Delsarte–Yudin and Cohn–Woo three-point bounds for 9 axes on ℝP³ with the Yukawa repulsion exp(−2.5r)/r

N = 9 undirected axes in ℝ⁴ act as classical particles. Two at an angle θ have the distance r = sin θ. (As unit quaternions they are orientations of a rigid body, and θ is half the rotation angle.) The energy E sums exp(−2.5r)/r over all 36 pairs, and E₀ is its minimum.

Bounds are rounded outwards (lower ones down, upper ones up). The percentages that pairs and triples leave or close come from the printed bounds.

Write exp(−2.5r)/r as f(t), with t = cos²θ. The zonal polynomials of ℝP³ are P₁ = (4t − 1)/3, P₂ = (16t² − 12t + 1)/5, P₃ = (64t³ − 80t² + 24t − 1)/7, P₄ = (256t⁴ − 448t³ + 240t² − 40t + 1)/9, … By the addition theorem, each structure factor S_k = 1 + (2/9) Σ_pairs P_k(t) is a sum of squares. For h = Σ c_k P_k,
E = 40.5 c₀ − 4.5 h(1) + Σ_pairs (f − h) + 4.5 Σ_(k≥1) c_k S_k,
so E₀ ≥ 40.5 c₀ − 4.5 h(1) if h ≤ f and c₁, c₂, … ≥ 0.

Where should h touch f? The uniform moments are ⟨t^j⟩ = 1/4, 1/8, … If S₁ to S_m vanished, a particle's 8 partners would have Σ t^j = 9⟨t^j⟩ − 1 = 5/4, 1/8, … up to j = m. Rule m, the Gauss or Radau quadrature for these sums, puts w partners at each root t of a polynomial. As f's derivatives are nonnegative, its Hermite interpolant there is an h ≤ f. Each has c_k ≥ 0, and proves E₀ ≥ 4.5 Σ w f. The last column is the rule's own 1 + Σ w P_(m+1)(t), which no real configuration can make negative. All entries are calculated from the unrounded t and w.
m | polynomial | t (w) | f(t) | lower bound | S_(m+1)
1 | 32t − 5 | 5/32 (8) | 0.1095 | 3.9435 | 0.23
At m = 2 the rule needs w = −4.5 at t = 0. Rule 1 has S₃ = 2.2, S₄ = 0.16, S₅ = 1.2, S₆ = 1.4, S₇ = 0.43, and nothing negative up to k = 12, so by duality those degrees add nothing.

The tangent at t = 0.15 is, to 5 decimals,
h = 0.10822 + 0.21038(t − 0.15)
= 0.07666 + 0.21038t
= 0.12925 + 0.15778 P₁.
Here f − h = (t − 0.15)² f⁽²⁾(ξ)/2 ≥ 0, h(1) = 0.287 and E₀ ≥ 3.943.

Rule 1 needs equiangular axes with Σ_z (x·z)(z·y) = (9/4) x·y. Among the 7 triangles on a pair, positive minus negative products of cosines would number (1/4)/√t = 0.6325, so 3.816 would be positive, which isn't an integer. About one particle, each of its partners would see others at azimuthal cosines 0.283 (×3.816), −0.654 (×3.184), so (from the unrounded values) their structure factors on S² would start 0, 0, 0.49, 0.03, 3.21, 1.44, −0.79, first negative at k = 7.

For three distinct particles x, y, z let u = x·y, v = x·z, p = y·z − uv and q = (1 − u²)(1 − v²). The zonal polynomials of the azimuths about x become Q₀ = 1, Q₁ = p, Q₂ = (3p² − q)/2, Q₃ = (5p³ − 3pq)/2, Q₄ = (35p⁴ − 30p²q + 3q²)/8, Q₅ = (63p⁵ − 70p³q + 15pq²)/8, … Averaged over triples, for i, j of the parity of k, M_k[i, j] = 7⟨u^i v^j Q_k⟩ + ⟨u^(i+j) (1 − u²)^k⟩ is positive semidefinite, by the same addition theorem, and the Gram determinant requires q ≥ p². A semidefinite program adds this up to total degree D, and interval arithmetic verifies its bound.
D | moments | nearest shells t (w) with w > 0.06, uncertified | lower bound | seconds
8 | 14 | 0.16 (8) | no gain | 0.1
12 | 33 | 0.16 (8) | no gain | 0.2
16 | 63 | 0.0003 (0.6), 0.05 (0.1), 0.17 (7.3), 0.22 (0.1) | 3.9628 | 2.2
20 | 107 | 0.0004 (0.6), 0.17 (7.4) | 3.9631 | 4.3

The best of 1000 numerical descents has, numerically, 2 kinds of site (6 + 3). Its pairs lie at t = 0.066 (×6), 0.075 (×3), 0.124 (×3), 0.158 (×6), 0.202 (×12), 0.221 (×6), where f = 0.09229, 0.09390, 0.1030, 0.1099, 0.1199, 0.1247 (at the unrounded t). Its verified energy gives 3.9631 ≤ E₀ ≤ 3.9913. Random positions average 7.771, so the correlation energy (the amount that the upper bound saves) is 3.780. Pairs alone leave 1.3% of the correlation energy. Triples close 0% of that at D = 8, 0% at D = 12, 40.4% at D = 16 and 41.0% at D = 20, leaving 0.75%.

At D = 16 the gain over pairs (uncertified) falls to 57% without M₁ and 80% without M₂. It stays above 95% without any one of q ≥ p², M₀, M₃, M₄ and M₅. These tests don't cover the other constraints. At D = 20, S₁ to S₃ are 0.0023, 0.27, 2.1 in the relaxed optimum and 0.018, 0.29, 2.0 in the trial. On the trial, the certificate's slack comes from penalized triangles (33%), M₂ (30%), M₁ (25%), M₇ (9%) and smaller terms (3%). No pair's slack can exceed the gap, so interval bounds on it show that a ground state has every r in [0.28, 0.39] or [0.54, 1].